Lower bounds from smaller clusters, for an exciton on a neutral donor with hole mass 1.5 and electron masses 1.5 and 1 in a plane

Four point charges move in a continuous plane, with H = Σ pᵢ²/2mᵢ + Σᵢ<ⱼ qᵢqⱼ/rᵢⱼ and ħ = 1. Particles 1 to 4 have charges +1, +1, −1, −1 and masses ∞, 1.5, 1.5, 1. E is the bottom of the spectrum. Labels such as 13 name groups of particles. Bound E by splitting H.

Bounds are rounded outwards (lower ones down, upper ones up), with each ν in the sums over pairs rounded down. Gaps, and percentages of them, come from the printed numbers.

If H is split into pieces, E is at least the sum of their ground energies. An attraction −g/r with kinetic energy νk²/2, where the momentum k is conjugate to the separation, has the ground energy −2g²/ν. An isolated pair has ν = 1/mᵢ + 1/mⱼ:
attracting pairs | g | ν | energy alone
13 | 1 | 2/3 | −3
14 | 1 | 1 | −2
23 | 1 | 4/3 | −1.5
24 | 1 | 5/3 | −1.2

Drop the repulsions (12, 34) and divide each particle's kinetic energy equally among its attractions. Rounded down, the pairs get ν₁₃ = 1/3; ν₁₄ = 0.5; ν₂₃ = 2/3; ν₂₄ = 5/6, so E ≥ −2[1/(1/3) + 1/0.5 + 1/(2/3) + 1/(5/6)] = −15.400. Better, particle 2 gives 0.75 to 23 and 0.25 to 24; 3 gives 0.87 to 13 and 0.13 to 23; 4 gives 0.58 to 14 and 0.42 to 24. Then ν₁₃ = ν₁₄ = 0.58; ν₂₃ = ν₂₄ = 0.5866, and E ≥ −2[2 × 1/0.58 + 2 × 1/0.5866] ≥ −13.716.

Any combination Σcₙpₙ with cⱼ − cᵢ = 1 (and c₁ = 0) is conjugate to the separation of i and j. A semidefinite program picks
k₁₃ = 0.26p₂ + p₃ + 0.07p₄, ν₁₃ = 0.563
k₁₄ = 0.2p₂ + 0.04p₃ + p₄, ν₁₄ = 0.741
k₂₃ = −0.66p₂ + 0.34p₃ − 0.13p₄, ν₂₃ = 0.832
k₂₄ = −0.5p₂ − 0.07p₃ + 0.5p₄, ν₂₄ = 0.932
To three decimals, Σνk² is 0.663p₂² + 0.665p₃² + 0.991p₄² − 0.004p₂·p₃ − 0.006p₂·p₄ − 0.001p₃·p₄, and twice the kinetic energy is 0.667p₂² + 0.667p₃² + p₄². Unrounded, the latter minus the former is positive semidefinite. So E ≥ −2[1/0.563 + 1/0.741 + 1/0.832 + 1/0.932] ≥ −10.802.

A triple can also keep part of a repulsion. Each takes a positive part of the kinetic form, which fixes its three ν (rounded here, with their shares of the isolated values; the rest of each is spent in triples that lack that pair). Its energy is at least inf (hφ)/φ for its Hamiltonian h and any φ > 0 (Barta). Here log φ is a polynomial of 255 terms in compactified distances, and Bernstein expansions verify the infimum. With optimized shares:
134: potential −0.55/r₁₃ − 0.69/r₁₄ + 0.75/r₃₄, with ν₁₃ = 0.3291 (49%), ν₁₄ = 0.5097 (51%), ν₃₄ = 0.5954 (36%). Its pair 14 alone would have −1.868, and the triple is above −1.8957.
234: potential −0.2/r₂₃ − 0.37/r₂₄ + 0.25/r₃₄, with ν₂₃ = 0.2547 (19%), ν₂₄ = 0.4862 (29%), ν₃₄ = 0.0716 (4.3%). Its pair 24 alone would have −0.5631, and the triple is above −0.6350, by a smaller φ of 71 terms.
123: potential −0.45/r₁₃ − 0.8/r₂₃ + 0.67/r₁₂, with ν₁₃ = 0.3291 (49%), ν₂₃ = 0.8464 (63%), ν₁₂ = 0.1909 (29%). Its pair 23 alone would have −1.512, and the triple is above −1.6065.
124: potential −0.31/r₁₄ − 0.63/r₂₄ + 0.33/r₁₂, with ν₁₄ = 0.4073 (41%), ν₂₄ = 0.8796 (53%), ν₁₂ = 0.1275 (19%). Its pair 24 alone would have −0.9025, and the triple is above −1.0430.
So E ≥ −1.8957 − 0.6350 − 1.6065 − 1.0430 ≥ −5.181.

From above, 200 correlated Gaussians give E ≤ −4.393, in ball arithmetic. Relative to that energy:
pieces | E ≥ | gap | seconds
pairs, equal shares | −15.400 | 251% | –
pairs, tuned shares | −13.716 | 212% | –
pairs, mixed momenta | −10.802 | 146% | 0.04
triples | −5.181 | 18% | 230
Thus −5.181 ≤ E ≤ −4.393, from the row for triples. Triples close 88% of the gap that pairs leave.

The rest is uncertified. The triples' own trial energies add up to −5.049, so up to about 17% of their gap comes from bounding them, and the rest from the splitting. With the repulsions dropped, the best triples would give about −10.2. In the Gaussian state the repulsion is 1.55 (12) and 1.60 (34), or 49% of the pairs' gap of 6.409. Each triple's mean in that state exceeds its bound. The last column is the loss, relative to |E|, of the best splitting without that triple and its copies.
triple | mean | excess, over all copies | loss without it
134 | −1.6651 | 0.2306 | 19%
234 | −0.4188 | 0.2162 | 6.6%
123 | −1.4219 | 0.1846 | 23%
124 | −0.8881 | 0.1549 | 7.8%

The relaxations' optimal ⟨1/r⟩, beside the Gaussian state's:
pairs | coupling | pairs' optimum | triples' optimum | Gaussians
12 | +1 | dropped | 1.5 | 1.55
13 | −1 | 7.10 | 4.7 | 5.29
14 | −1 | 5.40 | 3.0 | 2.38
23 | −1 | 4.81 | 2.5 | 1.97
24 | −1 | 4.29 | 2.6 | 2.29
34 | +1 | dropped | 1.2 | 1.60